Two electrons in a box with a barrier, in one dimension

Two electrons (ħ = m = 1) move in the continuum between hard walls at x = ±6, in the potential v(x) = 0.5χ[0, 1], where χ is 1 on its interval and 0 elsewhere. They have the softened Coulomb repulsion w(r) = 2/√(r² + 0.0625). E is the lowest singlet, and E′ the lowest triplet.

Bounds, including those on w, one-electron levels and Onsager's cost, are rounded outwards (lower ones down, upper ones up). Tabulated gaps come from the printed numbers.

The lowest one-electron levels are:
orbital | free wavenumber | energy to first order in v | certified at least
1 | (1/12)π | 0.034 + 0.081 | 0.085
2 | (1/6)π | 0.137 + 0.007 | 0.144
3 | (1/4)π | 0.308 + 0.068 | 0.373
4 | (1/3)π | 0.548 + 0.024 | 0.575
Dropping w gives E ≥ 2 × 0.085 = 0.170, and w ≥ w(12) ≥ 0.166 raises that to 0.336.

Onsager: w is positive definite, so the two electrons with countercharges 0.2 and 0.2 at −3.25 and 3.5 have energy ≥ 0, self-terms included. In place of their repulsion, v gains 0.2w(|x + 3.25|) + 0.2w(|x − 3.5|), at a cost of ½(2 + 0.2² + 0.2²)w(0) + 0.04w(6.75) ≤ 8.332. The new levels give E ≥ 2 × 0.490 − 8.332 = −7.352, worse than dropping w.

A preliminary trial state gives E ≤ 0.6. Bazley's inequality w ≥ P[P(w + c)⁻¹P]⁻¹P − c holds for any projection P and shift c > 0. If P keeps the orbital products with energy under the cutoff 0.6 + c, all others stay at or above 0.6, and a finite matrix gives the bound. For the orbitals (1,1) alone, ⟨w⟩ ≈ 1.670 would become 1/1.124 − 0.1 ≈ 0.790 at c = 0.1. The cutoff 0.7 keeps six singlets and gives 0.599. The final trial state's main configurations in the first eight orbitals have these uncertified weights.
orbitals | energy | in that matrix's lowest state | in the final trial state
(2,2) | 2 × 0.144 = 0.288 | 0.3520 | 0.3486
(1,1) | 2 × 0.085 = 0.170 | 0.3123 | 0.3105
(1,2) | 0.085 + 0.144 = 0.229 | 0.2082 | 0.2073
(1,3) | 0.085 + 0.373 = 0.458 | 0.1054 | 0.1026
(2,3) | 0.144 + 0.373 = 0.517 | 0.0169 | 0.0164
(2,4) | 0.144 + 0.575 = 0.719 | left out | 0.0081
(1,4) | 0.085 + 0.575 = 0.660 | 0.0052 | 0.0050
all others | – | under 0.0005 | 0.0015

Rayleigh–Ritz gives upper bounds, and gaps are relative to w's effect, 0.430.
c | cutoff | states | lower | upper | gap | time
0.1 | 0.7 | 6 | 0.5992 | 0.6089 | 2.3% | 80 ms
1 | 1.6 | 16 | 0.599609 | 0.599638 | 0.0067% | 80 ms
3 | 3.6 | 39 | 0.5996149 | 0.5996182 | 0.00077% | 90 ms
So 0.5996149 ≤ E ≤ 0.5996182. Even without w, the enclosures of the orbital energies would leave a gap of 3.7×10⁻⁶. The trial state has ⟨w⟩ ≈ 0.332 and largest natural occupations 1.059, 0.935, 0.005, under 0.001.

The same method encloses the other state.
state | bound without w | main orbitals and weight | lower | upper | minus E
lowest triplet | 0.229 | (1,2), 88% | 0.599653 | 0.599665 | [0.0000348, 0.0000501]

Other repulsions give:
w | E | E′ − E (≥ 0 by Lieb–Mattis)
0.2/√(r² + 0.0625) | [0.26166, 0.26167] | [0.01113, 0.01115]
0.5/√(r² + 0.0625) | [0.33033, 0.33034] | [0.00268, 0.00270]
1/√(r² + 0.0625) | [0.42632, 0.42633] | [0.00050, 0.00052]
3/√(r² + 0.0625) | [0.76061, 0.76062] | [0, 0.00001]